Weighted clusters for the mixed-field Ising antiferromagnet on the J₁–J₂ kagome lattice, J = (1, 0.3), g = 1.2, h = 1

Spins 1/2 with Pauli matrices X, Y, Z sit on the infinite J₁–J₂ kagome lattice. Its 2D cell has three sites (A1 to A3), and A2(1,−1) is A2 shifted by (1,−1) cells. Each cell's twelve bonds form two symmetry classes:
class 1, J₁ = 1: A1–A2, A1–A2(1,−1), A1–A3, A1–A3(0,−1), A2–A3, A2–A3(−1,0) (first neighbours, making a connected net)
class 2, J₂ = 0.3: A1–A2(1,0), A1–A2(0,−1), A1–A3(−1,0), A1–A3(1,−1), A2–A3(0,−1), A2–A3(−1,1) (second neighbours, making separate nets)
H = Σ J ZᵢZⱼ − h Σ Xᵢ − g Σ Zᵢ counts each bond once, with g = 1.2 and h = 1. Bound the ground-state energy per site, e.

Bounds are rounded outwards (lower ones down, upper ones up). Gaps and percentages come from the printed numbers.

Let z₁, z₂ be the means of ⟨ZZ⟩ over each class, x that of ⟨X⟩ over the sites and m that of ⟨Z⟩ over the sites. Then e = 2z₁ + 0.6 z₂ − x − 1.2 m. A site's X term anticommutes with its half of its bonds plus its Z term, of norm 3.8. Their squares add, so e ≥ −√(1² + 3.8²) ≥ −3.9294.

Any state bounds e from above. These repeat a unit along the given cell vectors, perhaps with commuting or disjoint gates on top, so that interval arithmetic can evaluate them on the infinite lattice.
optimized unit | repeated by | e ≤
three unentangled spins | (1,0) (0,1) | −1.5296
three spins with 12 commuting gates exp(−iθSᶻSᶻ), one a bond, in local axes | (1,0) (0,1) | −1.5433
two 12-site clusters | (2,0) (2,−4) | −1.5399
two 12-site clusters joined by four 4-site gates | (2,0) (2,−4) | −1.5441

For Anderson's cluster bound, spread one cell's total couplings, 6 for z₁, 1.8 for z₂, −3 for x and −3.6 for m, over the matching terms in a cluster, to make an operator W. Averaged over its symmetry copies, ⟨W⟩ = 3e in the ground state, so e ≥ λ/3 for its lowest eigenvalue λ. The weights can be tuned, and other terms added with weights that cancel over equivalent places, since neither changes that average. These are six of 48 clusters tried with tuned weights, each the best trade-off of bound and simplicity in its size range, except II, picked as a weaker contrast:
I, a class-1 triangle with two of its twelve neighbours: A1, A2, A3, A1(0,1), A3(0,−1)
II, a class-2 triangle with three of its 15 neighbours: A1, A2(1,0), A3(1,−1), A3, A1(1,0), A2(1,−1)
III, a class-1 triangle with four of its twelve neighbours: A1, A2, A3, A1(0,1), A3(0,−1), A2(1,0), A2(1,−1)
IV, a class-1 triangle with six of its twelve neighbours: A1, A2, A3, A1(0,1), A2(1,0), A3(−1,0), A3(0,−1), A1(−1,1), A2(1,−1)
V, a class-1 bond with seven of its eleven neighbours and two further sites: A1, A2, A3, A3(−1,0), A3(0,−1), A1(−1,1), A2(1,−1), A1(0,1), A2(1,0), A1(1,0), A2(0,1)
VI, a class-2 triangle with nine of its 15 neighbours: A1, A2(1,0), A3(1,−1), A3, A1(1,0), A2(1,−1), A2, A1(0,1), A3(1,0), A3(0,−1), A1(1,−1), A2(2,−1)

The table has certified lower bounds on e, with the number of free weights in brackets. The gap is from a row's best bound to the best trial state's energy, relative to that energy's magnitude, 1.5441.
cluster | sites | bonds by class | equal weights | tuned weights | added pair terms | added three-site terms | gap | seconds
I | 5 | 5+2 | −1.7395 | −1.6287 (6) | −1.6078 (16) | −1.6026 (28) | 3.8% | 0.1
II | 6 | 6+6 | −1.6915 | none free | none free | none free | 9.5% | <0.1
III | 7 | 9+4 | −1.6650 | −1.5853 (11) | −1.5765 (38) | −1.5684 (134) | 1.6% | 2
IV | 9 | 12+6 | −1.6251 | −1.5653 (4) | −1.5632 (13) | −1.5618 (45) | 1.1% | 3
V | 11 | 14+10 | −1.6936 | −1.5582 (21) | −1.5539 (121) | not run | 0.63% | 22
VI | 12 | 18+12 | −1.5761 | −1.5548 (4) | −1.5533 (12) | not run | 0.60% | 3
On VI, tuned weights close 67% of the gap from −1.5761 and added pair terms 4.7%. The 5 sites of I beat the 6 of II by 0.0889.

Number the sites of VI from 1 to 12. Each row's terms share its weight evenly.
for | terms | equal weight | mean in a ground state of that W | tuned weight
z₁ | 1–4, 1–6, 2–4, 2–5, 3–5, 3–6 | 2 | −0.293 | 3
z₁ | 1–7, 1–10, 2–8, 2–9, 3–11, 3–12, 4–7, 4–8, 5–9, 5–12, 6–10, 6–11 | 4 | −0.279 | 3
z₂ | 1–2, 1–3, 2–3, 4–5, 4–6, 5–6 | 0.9 | −0.279 | 1.7
z₂ | 7–8, 7–10, 8–9, 9–12, 10–11, 11–12 | 0.9 | −0.181 | 0.1
x | 1, 2, 3, 4, 5, 6 | −1.5 | 0.577 | −2.5
x | 7, 8, 9, 10, 11, 12 | −1.5 | 0.653 | −0.5
m | 1, 2, 3, 4, 5, 6 | −1.8 | 0.151 | −2.9
m | 7, 8, 9, 10, 11, 12 | −1.8 | 0.274 | −0.7
Equal weights let m be 0.151 on site 1 but 0.274 on the equivalent site 7. Tuning gives these two terms the weights −0.48 and −0.12, and both means become 0.211 in a mixture of the tuned W's lowest states. With these rounded weights, interval Cholesky factorization proves W ≥ −4.6646, so e ≥ −1.5549. The table's −1.5548 comes from a separate certificate, with the weights tuned to seven decimals.

That optimum still tells apart operators that the lattice makes equivalent. Added terms equalize the set below, the best of up to four tried, using one of the eight further free weights.
added terms | mean beforehand | weight
Y₁Y₄, Y₁Y₆, Y₂Y₄, Y₂Y₅, Y₃Y₅, Y₃Y₆ | 0.112 | 0.44
Y₁Y₇, Y₁Y₁₀, Y₂Y₉, Y₅Y₉, Y₅Y₁₂, Y₆Y₁₀, Y₄Y₇, Y₂Y₈, Y₄Y₈, Y₃Y₁₁, Y₆Y₁₁, Y₃Y₁₂ | 0.099 | −0.44
The eight earlier weights are now 4.26, 1.74, 1.8, 0, −2.78, −0.22, −3.26, −0.34. With this rounding, W ≥ −4.6614, so e ≥ −1.5538, a gain of 0.0011. The table's −1.5533 comes from a separate certificate, with all twelve free weights tuned to seven decimals.

The best lower bound is the table's entry for VI with added pair terms, whose certificate isn't printed. So −1.5533 ≤ e ≤ −1.5441, which is 0.0145 to 0.0237 below the unentangled state's −1.5296. Diagonalizing 12 sites with periods (2,0) (0,2) gives an uncertified −1.5507.
uncertified mean | optimum of cluster VI | best trial state | difference × coefficient in e
z₁ | −0.2898 | −0.2981 | −0.0166
z₂ | −0.2746 | −0.2826 | −0.0048
x | 0.5544 | 0.5114 | 0.0430
m | 0.2120 | 0.2225 | −0.0126
The last column adds up to 0.0090, which differs from cluster VI's gap of 0.0092 owing to rounding.

Retuning cluster V, without added terms, at other values of g gives these bounds, beside its uncertified means:
g | e ≥ | z₁ | z₂ | x | m
0.45 | −1.4424 | −0.29 | −0.25 | 0.68 | 0.09
0.7 | −1.4709 | −0.29 | −0.26 | 0.64 | 0.14
0.95 | −1.5100 | −0.29 | −0.27 | 0.61 | 0.18
1.45 | −1.6140 | −0.29 | −0.27 | 0.53 | 0.24
1.7 | −1.6761 | −0.29 | −0.27 | 0.50 | 0.26
2.2 | −1.8149 | −0.28 | −0.26 | 0.46 | 0.29
Used as a trial state at another g, the original ground state has energy e + (−m)(g − 1.2), which can't be below that row's bound. Since e ≤ −1.5441, g = 1.7 gives m ≤ (−1.6761 + 1.5441)/(−0.5) ≤ 0.264 and g = 0.7 gives m ≥ (−1.4709 + 1.5441)/0.5 ≥ 0.146.